Counting the levels of a potential that changes its power

In the continuum in three dimensions, H = −∇² + V(r) (ħ = 1, mass ½), with V(r) = 0.5(1 + r²)^(3/2). For E = 23, 17 and 10, limit the number N(ℓ) of levels below E with angular momentum ℓ, and the total Σ(2ℓ + 1)N(ℓ).

Limits and their constants are rounded outwards to the digits shown (lower ones down, upper ones up), before being turned into whole counts. The tables' limits and the percentages come from the printed numbers.

In t = ln r, N(ℓ) counts the levels of −d²/dt² − q below −λ², where λ = ℓ + ½ and q = r²(E − V). At E = 23, q = 23r² − 0.5r²(1 + r²)^(3/2), which peaks at r ≈ 2.5 and vanishes at 3.44. As q ≤ 82.79 ≤ 9.5², only ℓ ≤ 8 can count (Hardy). Each nodal interval needs its own share of ∫q₊^p dt, where q₊ = max(q, 0) (Bargmann for p = 1, otherwise Glaser–Martin–Grosse–Thirring):
∫q₊ dt ≈ 77.184, times 1/2, gives N ≤ 38.60/λ
∫q₊² dt ≈ 4207.9, times 3/16, gives N ≤ 789.0/λ³
∫q₊⁴ dt ≈ 1.9629×10⁷, times 945/8192, gives N ≤ 2265000/λ⁷
∫√q₊ dt ≈ 13.548, times 2/π, gives N ≤ 8.63, as V is monotonic (Calogero–Cohn)
Solvable wells in t, with y ∝ r^b, give both limits. Morse's c + A(2y − y²) has ⌈(√A − √(λ² − c))/|b| − ½⌉ levels. A negative count means none. Interval arithmetic proves:
(a) Aimed at ℓ = 0, y = (r/2.5)^(5/2) allows q ≥ 82(2y − y²), so N ≥ ⌈3.122 − 2λ/5⌉.
(b) Aimed at ℓ = 0, y = (r/2.5)² allows q ≤ 84(2y − y²), so N ≤ ⌈4.083 − λ/2⌉.
The table has the three integral limits that depend on λ, which are to be rounded down, and the lettered ones, which are to be rounded up. Then come the range that all the limits prove, Calogero and Cohn's included, and the true N from a validated node count.
ℓ | p=1 | p=2 | p=4 | (a) | (b) | proved | N
0 | 77.2 | 6320 | 290000000 | 2.92 | 3.84 | 3–4 | 4
1 | 25.8 | 234 | 133000 | 2.52 | 3.34 | 3–4 | 4
2 | 15.5 | 50.5 | 3720 | 2.12 | 2.84 | 3 | 3
3 | 11.1 | 18.5 | 353 | 1.72 | 2.34 | 2–3 | 3
4 | 8.58 | 8.66 | 60.7 | 1.32 | 1.84 | 2 | 2
5 | 7.02 | 4.75 | 14.9 | 0.92 | 1.34 | 1–2 | 2
6 | 5.94 | 2.88 | 4.63 | 0.52 | 0.84 | 1 | 1
7 | 5.15 | 1.88 | 1.70 | 0.12 | 0.34 | 1 | 1
8 | 4.55 | 1.29 | 0.71 | −0.28 | −0.16 | 0 | 0
The total, 120, is bracketed by 3 + 9 + 15 + 14 + 18 + 11 + 13 + 15 = 98 and 4 + 12 + 15 + 21 + 18 + 22 + 13 + 15 = 120. For ℓ ≤ 8, Bargmann alone allows 661, and all the integrals 285. Numerically, as λ rises from ½, N drops at λ ≈ 1.64, 3.71, 5.83 and 8.00. These have Σλ ≈ 19.18 and Σλ³ ≈ 765.6, which are 50% and 97% of their Lieb–Thirring limits, 38.60 and 789.0.

At E = 17, q = 17r² − 0.5r²(1 + r²)^(3/2), which peaks at r ≈ 2.3 and vanishes at 3.08. As q ≤ 48.29 ≤ 7.5², only ℓ ≤ 6 can count. The integrals are about 45.125, 1435.21, 2277600 and 10.367, so N ≤ 22.57/λ, 269.2/λ³, 262800/λ⁷ and 6.60.
(a) Aimed at ℓ = 0, y = (r/2.3)^(5/2) allows q ≥ 47(2y − y²), so N ≥ ⌈2.242 − 2λ/5⌉.
(b) Aimed at ℓ = 0, y = (r/2.3)² allows q ≤ 49(2y − y²), so N ≤ ⌈3.000 − λ/2⌉.
ℓ | p=1 | p=2 | p=4 | (a) | (b) | proved | N
0 | 45.2 | 2160 | 33700000 | 2.04 | 2.75 | 3 | 3
1 | 15.1 | 79.8 | 15400 | 1.64 | 2.25 | 2–3 | 3
2 | 9.03 | 17.3 | 431 | 1.24 | 1.75 | 2 | 2
3 | 6.45 | 6.28 | 40.9 | 0.84 | 1.25 | 1–2 | 2
4 | 5.02 | 2.96 | 7.04 | 0.44 | 0.75 | 1 | 1
5 | 4.11 | 1.62 | 1.73 | 0.04 | 0.25 | 1 | 1
6 | 3.48 | 0.99 | 0.54 | −0.36 | −0.25 | 0 | 0
The total, 56, is bracketed by 3 + 6 + 10 + 7 + 9 + 11 = 46 and 3 + 9 + 10 + 14 + 9 + 11 = 56.

At E = 10, q = 10r² − 0.5r²(1 + r²)^(3/2), which peaks at r ≈ 1.8 and vanishes at 2.52. As q ≤ 18.31 ≤ 4.5², only ℓ ≤ 3 can count. The integrals are about 17.2042, 207.65, 47405 and 6.4110, so N ≤ 8.603/λ, 38.94/λ³, 5469/λ⁷ and 4.09.
(a) Aimed at ℓ = 0, y = (r/1.8)^(5/2) allows q ≥ 18(2y − y²), so N ≥ ⌈1.197 − 2λ/5⌉.
(b) Aimed at ℓ = 2, y = (r/1.9)² allows q ≤ 0.54 + 18(2y − y²), so N ≤ ⌈1.622 − √(λ² − 0.54)/2⌉ for λ² > 0.54.
(c) Aimed at ℓ = 0, y = (r/1.8)² allows q ≤ 19(2y − y²), so N ≤ ⌈1.680 − λ/2⌉.
ℓ | p=1 | p=2 | p=4 | (a) | (b) | (c) | proved | N
0 | 17.3 | 312 | 701000 | 0.99 | none | 1.43 | 1–2 | 2
1 | 5.74 | 11.6 | 321 | 0.59 | 0.97 | 0.93 | 1 | 1
2 | 3.45 | 2.50 | 8.97 | 0.19 | 0.43 | 0.43 | 1 | 1
3 | 2.46 | 0.91 | 0.86 | −0.21 | −0.08 | −0.07 | 0 | 0
The total, 10, is bracketed by 1 + 3 + 5 = 9 and 2 + 3 + 5 = 10.